An acceptor in a cubic valence band without spin–orbit coupling under uniaxial strain

The Luttinger parameters are γ₁ = 1, γ₂ = 0.3 and γ₃ = 0.1. With spin-1 matrices J, in effective atomic units, H = 1.1p² − 0.9Σ_a p_a²J_a² − 0.3Σ_(a<b) p_ap_b(J_aJ_b + J_bJ_a) − 0.25J_z² − 1/r. Enclose E, the lowest level with F_z = L_z + J_z ≡ 0 mod 4 and odd parity, in the 3D continuum.

Bounds, including intermediate ones, are rounded outwards (lower ones down, upper ones up); even an exact value may get a small safety margin. Gaps and percentages come from the printed numbers.

The bands' inverse masses are 0.4 and 2.2 along [001], and 0.8 and 1.4 along [111]. At p = 0 the states J_z = 1, 0, −1 have energies −0.25, 0 and −0.25, so the lowest edge is E₀ = −0.25. The kinetic energy is ½p·Gp for a 9×9 matrix G, whose symmetric choice has eigenvalues 0.1 (×3), 0.7 (×3), 1.9 (×2) and 2.8. The momenta commute, so 0.3iε_abc J_c can be added to G_ab for free, which makes them 0.4 (×6), 1.6 (×2) and 3.4.

The kinetic energy is at least 0.1995p², and the sector's lowest Coulomb level has n = 2, so E ≥ −1/(2·0.399·2²) − 0.25 ≥ −0.5633. From above, the trial function r e^(−λr) with nℓ, m, spin = 2p, 1, −1 has ⟨H⟩ = 0.56λ² − 0.5λ − 0.25, and λ = 0.45 gives E ≤ −0.3616.

To prove E ≥ ε, show that H − ε has no negative eigenvalue. For a share t of the kinetic energy, write H − ε = [t(p² + λ²)/2 − 1/r] + W. The bracket is diagonal in the Sturmians, which are Coulomb functions with the common exponent λ and ⟨1/r⟩ = 1. Its entries are tλn − 1, with n = radial nodes + ℓ + 1, so only the first few are negative. W is a sum of squares ‖Xψ‖². Projecting each Xψ on a few Sturmians can only lower it, and leaves a finite matrix (Bazley–Fox).

Now every square is projected on n ≤ N + 1 and ℓ ≤ max ℓ + 1. The upper bound is Rayleigh–Ritz's on n ≤ N, with its own λ, and both are checked in interval arithmetic.
N | max ℓ | functions | λ | t | lower | upper | gap/binding | seconds, given λ
2 | 1 | 3 | 1.1 | 0.39 | −0.491 | −0.445 | 0.21 | 0.05
3 | 2 | 6 | 1.1 | 0.39 | −0.488 | −0.445 | 0.20 | 0.06
4 | 3 | 14 | 1.1 | 0.37 | −0.4742 | −0.4636 | 0.048 | 0.05
6 | 5 | 39 | 1.5 | 0.19 | −0.47099 | −0.46916 | 0.0083 | 0.05
8 | 6 | 73 | 1.5 | 0.19 | −0.47056 | −0.46951 | 0.0048 | 0.06
11 | 7 | 168 | 1.5 | 0.19 | −0.470169 | −0.46998 | 8.6e-4 | 0.1
15 | 8 | 280 | 1.2 | 0.3 | −0.470138 | −0.469998 | 6.4e-4 | 0.2
21 | 9 | 628 | 1.5 | 0.19 | −0.470097 | −0.470082 | 6.8e-5 | 1
The binding energy obeys 0.220082 ≤ E₀ − E ≤ 0.220097, and relative gaps use its lower end. The earlier lower bound falls short of the best upper one by 42% (G's least eigenvalue).

At N = 15 and ε = −0.470138, W = ½p·(G − 0.3)p + diag(0.004138, 0.254138, 0.004138).

Keeping only the lowest angular momenta, at N = 15 and the same λ, with t searched afresh:
max ℓ | its weight in ψ at N = 21 (uncertified) | lower | upper
1 | 0.9374 | −0.488 | −0.445
3 | 0.0535 | −0.4728 | −0.4643
5 | 0.0085 | −0.47039 | −0.46957

The best Ritz function's moments (uncertified), with the first trial's in brackets, are ⟨1/r⟩ ≈ 0.440 (0.225), ⟨r⟩ ≈ 2.88 (5.56), ⟨p²⟩ ≈ 0.844 (0.203) and ⟨J_z²⟩ ≈ 1.00 (1.00).

Other levels, bounded the same way:
sector | level | lower | upper | level − E ≥ | ≤
F_z ≡ 1 mod 4, even | 1 | −0.91454 | −0.91427 | −0.44446 | −0.44417
F_z ≡ 0 mod 4, even | 1 | −0.66892 | −0.66847 | −0.19884 | −0.19837
F_z ≡ 1 mod 4, odd | 1 | −0.45821 | −0.45817 | 0.01187 | 0.01193

Varying the coefficient of J_z²:
coefficient of J_z² | E₀ | binding at least | at most
0 | 0 | 0.22006 | 0.22020
−0.125 | −0.125 | 0.22002 | 0.22016
−0.25 | −0.25 | 0.22008 | 0.22010
−0.5 | −0.5 | 0.21996 | 0.22010
−1 | −1 | 0.21993 | 0.22007